Weighted clusters for the transverse-field Ising antiferromagnet on the pendant-spin Cairo pentagonal lattice, J = (1, 1, 0.5, 0.8), h = 0.8

Spins 1/2 with Pauli matrices X, Y, Z sit on the infinite Cairo pentagonal lattice with one extra site hanging from every site. Its 2D cell has twelve sites (A1, A2, B1 to B4, C1, C2, D1 to D4), and B3(1,0) is B3 shifted by (1,0) cells. Each cell's 16 bonds form four symmetry classes:
class 1, J₁ = 1: A1–B1, A1–B2, A1–B3(1,0), A1–B4, A2–B1(0,1), A2–B2(−1,1), A2–B3, A2–B4 (making a connected net)
class 2, J₂ = 1: B1–B3, B2–B4(0,−1) (making dimers)
class 3, J₃ = 0.5: A1–C1, A2–C2 (to the pendant sites, making dimers)
class 4, J₄ = 0.8: B1–D3, B2–D4, B3–D1, B4–D2 (to the pendant sites, making dimers)
H = Σ J ZᵢZⱼ − h Σ Xᵢ counts each bond once, with h = 0.8. Bound the ground-state energy per site, e.

Bounds are rounded outwards (lower ones down, upper ones up). Unless stated otherwise, gaps and percentages come from the printed numbers.

Let z₁, z₂, z₃, z₄ be the means of ⟨ZZ⟩ over each class and x(A), x(B), x(C), x(D) those of ⟨X⟩ over each letter's sites. Then e = (2/3)z₁ + (1/6)z₂ + (1/12)z₃ + (4/15)z₄ − (2/15)x(A) − (4/15)x(B) − (2/15)x(C) − (4/15)x(D). A site's X term anticommutes with its half of its bonds, of norm 2.25 at an A site, 1.9 at a B site, 0.25 at a C site and 0.4 at a D site. Their squares add, so e ≥ −(1/6)√(0.8² + 2.25²) − (1/3)√(0.8² + 1.9²) − (1/6)√(0.8² + 0.25²) − (1/3)√(0.8² + 0.4²) ≥ −1.5231.

Any state bounds e from above. These repeat a unit along the given cell vectors, perhaps with commuting or disjoint gates on top, so that interval arithmetic can evaluate them on the infinite lattice.
optimized unit | repeated by | e ≤
24 unentangled spins | (1,1) (1,−1) | −1.1366
24 spins with 32 commuting gates exp(−iθSᶻSᶻ), one a bond, in local axes | (1,1) (1,−1) | −1.1512
two 11-site and two 1-site clusters | (1,1) (1,−1) | −1.1499
two 11-site and two 1-site clusters joined by four 4-site gates | (1,1) (1,−1) | −1.1538

For Anderson's cluster bound, spread one cell's total couplings, 8 for z₁, 2 for z₂, 1 for z₃, 3.2 for z₄, −1.6 for x(A), −3.2 for x(B), −1.6 for x(C) and −3.2 for x(D), over the matching terms in a cluster, to make an operator W. Averaged over its symmetry copies, ⟨W⟩ = 12e in the ground state, so e ≥ λ/12 for its lowest eigenvalue λ. The weights can be tuned, and other terms added with weights that cancel over equivalent places, since neither changes that average. These are five of 37 clusters tried with tuned weights, each the best trade-off of bound and simplicity in its size range, except IV, picked as a weaker contrast:
I, B1 with its four neighbours and two further sites: B1, B3, D3, A1, A2(0,−1), C1, C2(0,−1)
II, B1 with its four neighbours and four further sites: B1, B3, D3, A1, A2(0,−1), B2, B4(0,−1), C1, C2(0,−1)
III, a class-2 bond with its six neighbours and three further sites: B1, B3, D1, D3, A2(0,−1), A1(−1,0), A1, A2, B2(−1,0), B4, C2(0,−1)
IV, D1 with its one neighbour and nine further sites: D1, B3, B1, A2, A1(−1,0), C2, C1(−1,0), B4, B2(−1,0), B1(−1,0), B1(0,1)
V, a class-4 bond with its three neighbours and eight further sites: B1, D3, B3, A1, A2(0,−1), B4, B2(−1,0), A2, A1(−1,0), C1, C2(0,−1), B4(−1,0), B2(−1,1)

The table has certified lower bounds on e, with the number of free weights in brackets. The gap is from a row's best bound to the best trial state's energy, relative to that energy's magnitude, 1.1538.
cluster | sites | bonds by class | equal weights | tuned weights | added pair terms | added three-site terms | gap | seconds
I | 7 | 2+1+2+1 | −1.4384 | −1.4126 (1) | none free | none free | 22% | 0.2
II | 9 | 4+2+2+1 | −1.2925 | −1.2112 (4) | −1.1754 (17) | −1.1749 (45) | 1.8% | 0.7
III | 11 | 8+1+1+2 | −1.2269 | −1.1988 (15) | −1.1697 (106) | not run | 1.4% | 16
IV | 11 | 6+1+2+1 | −1.4236 | −1.4116 (5) | −1.1895 (21) | not run | 3.1% | 2
V | 13 | 10+2+2+1 | −1.2221 | −1.1907 (9) | −1.1701 (46) | not run | 1.4% | 26
On III, tuned weights close 38% of the gap from −1.2269 and added pair terms 40%. The 9 sites of II beat the 11 of IV by 0.0146.

Number the sites of V from 1 to 13. Each row's terms share its weight evenly.
for | terms | equal weight | mean in a ground state of that W | tuned weight
z₁ | 1–4, 1–5 | 1.6 | −0.718 | 1.9
z₁ | 3–8, 3–9 | 1.6 | −0.138 | 2.3
z₁ | 4–6, 5–7 | 1.6 | −0.543 | 1.4
z₁ | 6–8, 7–9 | 1.6 | −0.549 | 1.4
z₁ | 8–13, 9–12 | 1.6 | −0.764 | 1
z₂ | 1–3 | 1 | −0.720 | 1.6
z₂ | 12–13 | 1 | −0.814 | 0.4
z₃ | 4–10, 5–11 | 1 | −0.462 | 1
z₄ | 1–2 | 3.2 | −0.689 | 3.2
x(A) | 4, 5 | −0.8 | 0.492 | −0.7
x(A) | 8, 9 | −0.8 | 0.503 | −0.9
x(B) | 1 | −8/15 | 0.288 | −1.7
x(B) | 3 | −8/15 | 0.584 | −1
x(B) | 6, 7 | −16/15 | 0.633 | −0.4
x(B) | 12, 13 | −16/15 | 0.436 | −0.1
x(C) | 10, 11 | −1.6 | 0.883 | −1.6
x(D) | 2 | −3.2 | 0.723 | −3.2
Equal weights let z₁ be −0.764 on 8–13 but −0.138 on the equivalent 3–8. Tuning gives these two terms the weights 0.50 and 1.2, and both means become −0.541 in a mixture of the tuned W's lowest states. With these rounded weights, interval Cholesky factorization proves W ≥ −14.2937, so e ≥ −1.1912. The table's −1.1907 comes from a separate certificate, with the weights tuned to seven decimals.

That optimum still tells apart operators that the lattice makes equivalent. Added terms equalize the sets (a), (b) and (c) in turn, each the best of up to four tried, using eight of the 37 further free weights.
set | added terms | mean just before its turn | weight
(a) | Z₄Z₅ | 0.551 | 0.96
(a) | Z₄Z₈, Z₅Z₉ | 0.131 | −1.01
(a) | Z₈Z₉ | 0.306 | 0.05
(b) | Z₁Z₈, Z₁Z₉ | 0.333 | −1.3
(b) | Z₃Z₄, Z₃Z₅ | 0.372 | 1.43
(b) | Z₈Z₁₂, Z₉Z₁₃ | 0.288 | −0.13
(c) | Y₁Y₄, Y₁Y₅ | 0.186 | −0.11
(c) | Y₃Y₈, Y₃Y₉ | 0.235 | 0.19
(c) | Y₄Y₆, Y₅Y₇ | 0.204 | 0.1
(c) | Y₆Y₈, Y₇Y₉ | 0.182 | −0.02
(c) | Y₈Y₁₃, Y₉Y₁₂ | 0.092 | −0.16
The 17 earlier weights are now 5.63, 0.86, 0.82, 0.6, 0.09, 2, 0, 1, 3.2, −0.95, −0.65, −2.89, −0.19, −0.1, −0.02, −1.6, −3.2. With this rounding, W ≥ −14.0646, so e ≥ −1.1721, a gain of 0.0191. With unrounded weights, the three steps bring 76%, 18% and 6% of the gain. The table's −1.1701 comes from a separate certificate, with all 46 free weights tuned to seven decimals.

The best lower bound is the table's entry for III with added pair terms, whose certificate isn't printed. So −1.1697 ≤ e ≤ −1.1538, which is 0.0172 to 0.0331 below the unentangled state's −1.1366. Diagonalizing 12 sites with periods (1,0) (0,1) gives an uncertified −1.1221, which the upper bound rules out for the infinite lattice.
uncertified mean | optimum of cluster III | best trial state | difference × coefficient in e
z₁ | −0.4810 | −0.4700 | 0.0073
z₂ | −0.7123 | −0.8323 | −0.0200
z₃ | −0.4039 | −0.4068 | −0.0002
z₄ | −0.5976 | −0.6342 | −0.0098
x(A) | 0.6118 | 0.5627 | 0.0065
x(B) | 0.4709 | 0.3878 | 0.0222
x(C) | 0.9072 | 0.9030 | 0.0006
x(D) | 0.7845 | 0.7494 | 0.0094
The last column adds up to 0.0160, which differs from cluster III's gap of 0.0159 owing to rounding.

Retuning cluster III, without added terms, at other values of h gives these bounds, beside some of its uncertified means:
h | e ≥ | x(A) | x(B) | x(C) | x(D)
0.2 | −0.8824 | 0.25 | 0.24 | 0.45 | 0.33
0.4 | −0.9626 | 0.37 | 0.37 | 0.69 | 0.55
0.6 | −1.0711 | 0.46 | 0.45 | 0.82 | 0.70
1 | −1.3409 | 0.61 | 0.60 | 0.92 | 0.86
1.2 | −1.4942 | 0.67 | 0.66 | 0.95 | 0.90
1.6 | −1.8256 | 0.77 | 0.76 | 0.97 | 0.95
Used as a trial state at another h, the original ground state has energy e + (−(1/6)x(A) − (1/3)x(B) − (1/6)x(C) − (1/3)x(D))(h − 0.8), which can't be below that row's bound. Since e ≤ −1.1538, h = 1.6 gives (1/6)x(A) + (1/3)x(B) + (1/6)x(C) + (1/3)x(D) ≤ (−1.8256 + 1.1538)/(−0.8) ≤ 0.840 and h = 0.4 gives (1/6)x(A) + (1/3)x(B) + (1/6)x(C) + (1/3)x(D) ≥ (−0.9626 + 1.1538)/0.4 ≥ 0.478.